CH₃ torsion in pyruvic acid: the A–E splitting

The CH₃ group of pyruvic acid (SMILES CC(=O)C(=O)O), with the dihedrals O(terminal)–C–C–O near 180° and O–C–O–H near 0°, turns about its C–C bond. In cm⁻¹, on 2π-periodic functions,

H = −5.36 d²/dφ² + V, V = 387(1 − cos 3φ)/2 − 3(1 − cos 6φ)/2.

V was fitted to MP2/def2-TZVP energies along a relaxed scan, and F = 5.36 comes from the reduced moment of inertia; the rounded numbers define H.

H mixes the waves exp(imφ) only within a class of m modulo 3. Let E_A and E_E be the lowest levels for m ≡ 0 and m ≡ 1, and bound δ = E_E − E_A. All claims are about this model, not about experiment.

Bounds, including derived ones, are rounded outwards (lower ones down, upper ones up). Widths, ratios and the difference of two Ritz values come from the printed numbers.

With c = cos 3φ, V = 190.5 − 193.5c + 3c² ≥ 0. The positive function exp(bc) has local energy Hψ/ψ = V + 48.24(bc − b²(1 − c²)). At b = 1.27 that is 112.6937 − 132.2352c + 80.8063c², least at c = 0.818, so by Barta's inequality both levels are at least 58.59.

In plane waves the diagonal is 5.36m² + 192, and m is coupled to m ± 3 by −96.75 and to m ± 6 by 0.75. For E_E keep the 5 waves m = −5, −2, 1, 4, 7, whose diagonal entries are 326, 213.44, 197.36, 277.76, 454.64. The lowest eigenvector of this block is about (0.217, 0.590, 0.688, 0.351, 0.086), and gives E_E ≤ 65.45.

Since V ≥ 0 and E_E ≤ 65.5, on the omitted waves H − E_E is at least the diagonal matrix 5.36m² − 65.5, which is 277.54 at m = −8, 470.5 at m = 10, 583.06 at m = −11 and 840.34 at m = 13, and larger beyond. Eliminating them (a Schur complement) therefore takes at most Σₘ H_am H_mb/(5.36m² − 65.5) from the block, as a matrix in a and b. The corners lose 96.75²/277.54 + 0.75²/583.06 = 33.728 at m = −5 and 96.75²/470.5 + 0.75²/840.34 = 19.896 at m = 7; the off-diagonal entries beside them lose −0.261 and −0.154, and the diagonal loses 0.00203 at m = −2 and 0.00120 at m = 4. With 63.54 subtracted from its diagonal, the lowered block has the positive pivots 228.7, 109.2, 48.65, 24.45, 1.2. So E_E ≥ 63.54.

Keeping more waves of least |m| in each class gives:

waves | E_A | E_E | δ | width/final δ | time
1 | ≤ 192.0 | ≤ 197.4 | no bound | – | 1 ms
3 | [39, 78] | [−14, 81] | [−92, 42] | 11000 | 7 ms
5 | [63.96, 65.01] | [63.54, 65.45] | [−1.5, 1.5] | 240 | 20 ms
7 | [64.326, 64.343] | [64.333, 64.370] | [−0.010, 0.044] | 4.3 | 30 ms
9 | [64.330135, 64.330232] | [64.34259, 64.34289] | [0.01235, 0.01276] | 0.033 | 40 ms
11 | [64.33014960, 64.33014988] | [64.3426374, 64.3426386] | [0.0124875, 0.0124890] | 0.00012 | 60 ms
13 | [64.33014962, 64.33014963] | [64.34263760, 64.34263761] | [0.01248797, 0.01248799] | 1.6×10⁻⁶ | 80 ms

With 1 wave the omitted floor, 48.24 at |m| = 3, is not above the rounded upper bound 192, so E_A has no Schur bound. Barta's bound misses E_A by 5.7, or 460 times δ, and the Schur bound overtakes it with 5 waves. The two levels' brackets separate with 9 waves. The difference of two Ritz values is no bound: with 7 waves it is 0.027. For pyruvic acid the splitting is 374.37 to 374.39 MHz, 0.00233 of the free rotor's value 5.36 cm⁻¹.

Changing one thing at a time:

change | waves | E_A | δ | lower end/0.01248797
CD₃ (F = 2.75) | 15 | [46.705, 46.706] | [0.0001246, 0.0001247] | 0.00998
CT₃ (F = 1.89) | 17 | [38.935, 38.936] | [4.463×10⁻⁶, 4.464×10⁻⁶] | 0.000357
cos 6φ term dropped | 13 | [65.138, 65.139] | [0.0121433, 0.0121434] | 0.972
coefficient 387 lowered to 330 | 11 | [59.027, 59.028] | [0.02618, 0.02619] | 2.10
coefficient 387 raised to 450 | 13 | [69.742, 69.743] | [0.005794, 0.005795] | 0.464

Without the term in cos 6φ H is Mathieu's operator with q = 387/48.24 ≈ 8.02239. The deep-well formula 289.44·√(2/π)·q^(3/4)·exp(−4√q) gives 0.01322, which is 1.09 times the certified 0.0121433.

Gaps and ratios use the printed bounds unless stated. Intermediate decimals and uncertified values are each rounded from full precision. The final splitting is the row with 13 waves.